A Delsarte–Yudin test of a regular simplex with 12 vertices with all antipodes as a ground state of 1/r⁴ on S¹⁰

N = 24 classical particles lie on the unit sphere in ℝ¹¹, and r is the chord between two. The energy E sums 1/r⁴ over all 276 pairs, and E₀ is its minimum. The candidate is the vectors in ℝ¹² with 1 entry 11 and 11 entries −1, normalized, in the hyperplane of zero sum, together with their negatives.

Bounds are rounded outwards (lower ones down, upper ones up). Unlike other decimals, differences from a bound (also as percentages) use its printed value.

Each has squared length 132. Moving j of the positive entries, in C(1, j) C(11, j) ways, lowers the dot product by 144j, so the inner product of the unit vectors is 1 − (12/11)j. The negatives repeat each count with the opposite sign.

With t = x·y = 1 − r²/2, a pair has f(t) = 1/(2 − 2t)². The zonal polynomials of S¹⁰ are P₁ = t, P₂ = (11t² − 1)/10, P₃ = (13t³ − 3t)/10, P₄ = (65t⁴ − 26t² + 1)/40, … Decimals are calculated from unrounded values, and then rounded.
t | partners n | f | P₂ | P₃ | P₄
−1 | 1 | 1/16 | 1 | −1 | 1
−1/11 | 11 | 121/576 | −1/11 | 35/1331 | 289/14641
1/11 | 11 | 121/400 | −1/11 | −35/1331 | 289/14641
So E/N = ½ Σ n f = 82091/28800. The candidate's structure factors S_k = 1 + Σ n P_k are S₁ = 0, S₂ = 0, S₃ = 0, S₄ = 3240/1331, so it's a 3-design. Any configuration's S_k are sums of squares, and for h = Σ c_k P_k,
2E/N = 24c₀ − h(1) + Σ n (f − h) + Σ_(k≥1) c_k S_k.
A bound needs h ≤ f and c₁, c₂, … ≥ 0.

Interpolating f at its own −1, −1/11, −1/11, 1/11, 1/11 gives Newton coefficients 1/16, 187/1152, 847/3456, 137093/345600, 248897/432000, and h = 0.331266 + 0.736482 P₁ + (779141/864000) P₂ + 0.788622 P₃ + (248897/702000) P₄. It proves E₀/N ≥ 2.4188, and misses the candidate by (c₄S₄)/2 ≈ 0.432.

In an ideal 3-design, the 23 partners would have Σt = −1, Σt² = 13/11, Σt³ = −1. Gauss quadrature puts them at the roots of 66t² + 55t − 1, that is at −0.8511, 0.0178, with weights 1.62, 21.38. Let h touch f nearby. The divided differences of f at −4/5, −4/5, 0, 0 are
order 0: 25/324, 25/324, 1/4, 1/4
order 1: 125/1458, 35/162, 1/2
order 2: 475/2916, 115/324
order 3: 175/729
Newton's products expand as
t + 4/5 = 4/5 + P₁
(t + 4/5)² = 201/275 + (8/5) P₁ + (10/11) P₂
(t + 4/5)²t = 8/55 + (283/325) P₁ + (16/11) P₂ + (10/13) P₃
So h = 437/1458 + (3509/6318) P₁ + (725/1458) P₂ + (1750/9477) P₃. The slack f − h = (25/2916)(t + 4/5)²t²(37 − 28t)/(1 − t)² is nonnegative on [−1, 1). Hence E₀/N ≥ (24c₀ − h(1))/2 = (24 × 437/1458 − 83/54)/2, and
2.8281 ≤ E₀/N ≤ 2.8504.

These bounds differ by 0.0223, which is 1.5% of the 1.46 saved over random positions. Of the slack, 12.6% comes from t = −1, 29.3% from t = −1/11 and 58.1% from t = 1/11. The best of 100 numerical descents has the candidate's energy, to 0.01% of the gap, so its optimality is left open here.

Lower degrees give 2.64 (degree 1, contacts at −0.043) and 2.809 (degree 2, contacts at −1, 0.008).